A donor in a flat parabolic dot and a perpendicular magnetic field

The confinement has ω_x = 0.5 and ω_y = 4, and B = 3 lies along z. In effective atomic units and without spin, H = ½(p + A)² + 0.125x² + 8y² − 1/r, with A = (−(8/3)y, (1/3)x). Enclose E, the lowest level with odd parity under (x, y) → (−x, −y), in the 2D continuum.

Bounds, including intermediate ones, are rounded outwards (lower ones down, upper ones up), and each ε up to which W ≥ 0 is proved is rounded down. Gaps and percentages come from the printed numbers.

Expanded, H = H₀ − 1/r with H₀ = ½p² + (13/72)x² + (104/9)y² + (1/3)x p_y − (8/3)y p_x. Its normal modes have Ω⁴ − 25.25Ω² + 4 = 0, or Ω = 0.3993 and 5.009, with one quantum of 0.3993 for the odd parity. So its spectrum in the sector starts at E₀ ≈ 3.103.

By the diamagnetic inequality, 0.39(p + A)² − 1/r ≥ −2/0.78. The rest of H is at least 1.326, so E ≥ −1.239. Giving 0.16p² to the attraction puts its level n = 3/2 at −(2/9)/0.32. Then H₀ − 0.16p² has Ω⁴ − (3193/180)Ω² + 1.1568 = 0, or Ω = 0.2558 and 4.204, with one quantum of 0.2558 for the odd parity, so it's at least 2.485. Together, E ≥ 1.790. From above, the trial function r e^(−λr) with n, m = 3/2, −1 has ⟨H⟩ = 0.5λ² − (2/3)λ − 1.5 + (4225/144)/λ², and λ = 3 gives E ≤ 4.261.

To prove E ≥ ε, show that H − ε has no negative eigenvalue. For a share t of the kinetic energy, write H − ε = [t(p² + λ²)/2 − 1/r] + W. The bracket is diagonal in the Sturmians, which are Coulomb functions with the common exponent λ and ⟨1/r⟩ = 1. Its entries are tλn − 1, with n = radial nodes + |m| + ½, so only the first few are negative. If W ≥ 0, then W ≥ WP(PWP)⁻¹PW for any projector P (Aronszajn), and with P on a few Sturmians that leaves a finite matrix.

Now P takes all Sturmians with n ≤ N. The upper bound is Rayleigh–Ritz's in the same shells, with its own λ, and both are checked in interval arithmetic.
N | functions | λ | t | lower | upper | gap/binding | seconds, given λ
3/2 | 2 | 3.5 | 0.154 | 1.85 | 3.5 | 1.6 | 0.03
5/2 | 4 | 2.5 | 0.23 | 1.95 | 2.95 | 0.99 | 0.02
7/2 | 8 | 2 | 0.29 | 1.96 | 2.37 | 0.40 | 0.03
11/2 | 18 | 4 | 0.108 | 2.042 | 2.160 | 0.12 | 0.04
15/2 | 32 | 5 | 0.0723 | 2.069 | 2.106 | 0.037 | 0.04
21/2 | 60 | 4 | 0.1039 | 2.0851 | 2.0935 | 0.0083 | 0.08
29/2 | 112 | 5 | 0.071 | 2.08955 | 2.09011 | 5.5e-4 | 0.05
41/2 | 220 | 6 | 0.05126 | 2.089888 | 2.0899078 | 2.0e-5 | 0.4
57/2 | 420 | 8 | 0.03002 | 2.08990503 | 2.08990531 | 2.8e-7 | 1
With E₀ ≈ 3.103440799, the binding energy obeys 1.01353548 ≤ E₀ − E ≤ 1.01353577, and relative gaps use its lower end. The earlier lower bounds fall short of the best upper one by 328% (diamagnetic inequality) and 30% (shared kinetic energy). For a host like GaAs (mass 0.067, permittivity 12.5) the energy unit is 11.7 meV, so this level lies about 11.9 meV below E₀ at 20.3 T.

Keeping only the lowest angular momenta, at N = 41/2 and the same λ, with t searched afresh:
max abs(m) | its weight in ψ at N = 57/2 (uncertified) | lower | upper
1 | 0.8608 | 1.87 | 2.72
3 | 0.1153 | 2.002 | 2.27
5 | 0.0196 | 2.055 | 2.140
7 | 0.0035 | 2.076 | 2.104
9 | 6.6e-4 | 2.0853 | 2.0934

At N = 41/2 and λ = 6, a small t leaves more Sturmians with tλn < 1, and a large t makes W ≥ 0 fail sooner:
t | 1/(tλ) | W ≥ 0 is proved up to ε = | lower
0.005 | 33.3 | 3.004 | none found
0.01 | 16.7 | 2.905 | 2.0882
0.03 | 5.56 | 2.510 | 2.08976
0.05126 | 3.25 | 2.090 | 2.089888
0.1 | 1.67 | 1.123 | 1.123

The best Ritz function's moments (uncertified), with the first trial's in brackets, are ⟨1/r⟩ ≈ 1.20 (2.00), ⟨x²⟩ ≈ 1.23 (0.278), ⟨y²⟩ ≈ 0.122 (0.278) and ⟨L_z⟩ ≈ −0.447 (−1.00).

Other levels, bounded the same way:
sector | level | lower | upper | level − E ≥ | ≤
even m | 1 | −0.9272 | −0.9271 | −3.0172 | −3.0170

The sector's lowest level of H + gy² is concave in g, and its slope is the mean ⟨y²⟩. So the chords between lower bounds at ±g and E ≤ 2.08990531 enclose that mean.
g | lower at g | lower at −g | mean ≥ | ≤
0.04 | 2.09476858 | 2.08502870 | 0.12158 | 0.12192
0.004 | 2.09039195 | 2.08941797 | 0.12166 | 0.12184
0.0004 | 2.08995372 | 2.08985633 | 0.1210 | 0.1225